Quantum Max Cut on a graph with 8 vertices and 12 edges

On 8 qubits, hᵢⱼ = (1 − SWAPᵢⱼ)/2 projects on a singlet. Bound the top eigenvalue λ of Σ hᵢⱼ over the 12 edges 1–2, 2–3, 2–4, 2–5, 2–6, 2–7, 2–8, 3–4, 4–5, 4–6, 4–7, 4–8.

Bounds are rounded outwards (lower ones down, upper ones up). Percentages come from the printed bounds, and the share of λ that the cut achieves is rounded down.

Any state's score bounds λ from below. A maximum cut, {1,3,5,6,7,8} | {2,4}, misses 2–4, and scores 11/2 as a product state. Singlets on the matching 2–8, 4–7 leave 1/4 on the other edges, and score 2 + 10/4 = 4.5.

From above, a star of d edges has Σh ≤ (d+1)/2, so the positive parts of 2⟨h⟩ − 1 form a fractional matching. Its dual, yᵢ + yⱼ ≥ 1 with y = 1 on {2,4} (0 elsewhere), gives λ ≤ (12 + 2)/2 = 7.

Squares of Hermitian operators are nonnegative, and expand by h² = h and {hᵢⱼ, hᵢₖ} = (hᵢⱼ + hᵢₖ − hⱼₖ)/2.
  (7 − 2(h₁₂ + h₂₃ + h₂₅ + h₂₆ + h₂₇ + h₂₈))² ≤ 49 − 14(h₁₂ + h₂₃ + h₂₅ + h₂₆ + h₂₇ + h₂₈) (non-edges dropped), weight 6
  (8 − 3h₁₂ − 2(h₂₃ + h₂₅ + h₂₆ + h₂₇ + h₂₈))² ≤ 64 − 24h₁₂ − 17(h₂₃ + h₂₅ + h₂₆ + h₂₇ + h₂₈) (non-edges dropped), weight 8
  (3 − (h₂₄ + h₃₄ + h₄₅ + h₄₆ + h₄₇ + h₄₈))² ≤ 9 − 2.5(h₂₄ + h₃₄ + h₄₅ + h₄₆ + h₄₇ + h₄₈) − 0.5(h₂₃ + h₂₅ + h₂₆ + h₂₇ + h₂₈) (non-edges dropped), weight 110
The weighted sum is ≥ 0, with constant 6×49 + 8×64 + 110×9 = 1796. Dropping non-edges, each coefficient of −h should reach 275:
  1–2: 6×14 + 8×24 = 276
  2–3, 2–5, 2–6, 2–7, 2–8: 6×14 + 8×17 + 110×0.5 = 275
  2–4: 110×2.5 = 275
  3–4, 4–5, 4–6, 4–7, 4–8: 110×2.5 = 275
So λ ≤ 1796/275 < 6.5310.

Diagonalization certifies 6.49999 ≤ λ ≤ 6.50001. Measured from the lower end, the stars are 7.7% off and these squares 0.48%. At level k of a hierarchy, a semidefinite program finds the best sum of squares of degree-k polynomials in Paulis or swaps:
  Pauli level 1 (7 moments): λ ≤ 10.5001, 62% off
  swap level 1 (20 moments): λ ≤ 6.50001, <0.001% off
  Pauli level 2 (20 moments): λ ≤ 6.50001, <0.001% off
  swap level 1 plus products of two edges (23 moments): λ ≤ 6.50001, <0.001% off

Total spin 4 scores 0. For each lower total spin S, the top eigenvalue, and its bound from swap level 1 with ⟨hS²⟩ = S(S+1)⟨h⟩ imposed:
  S = 3, irrep [7,1], dimension 8 − 1 = 7: 4; bound 4.001
  S = 2, irrep [6,2], dimension 28 − 8 = 20: 6.5; bound 6.501
  S = 1, irrep [5,3], dimension 56 − 28 = 28: 6; bound 6.001
  S = 0, irrep [4,4], dimension 70 − 56 = 14: 5; bound 5.001
Only S = 2 has a bound reaching λ.

By the printed squares alone, the cut achieves 5.5/6.5310 ≥ 84.2% of λ.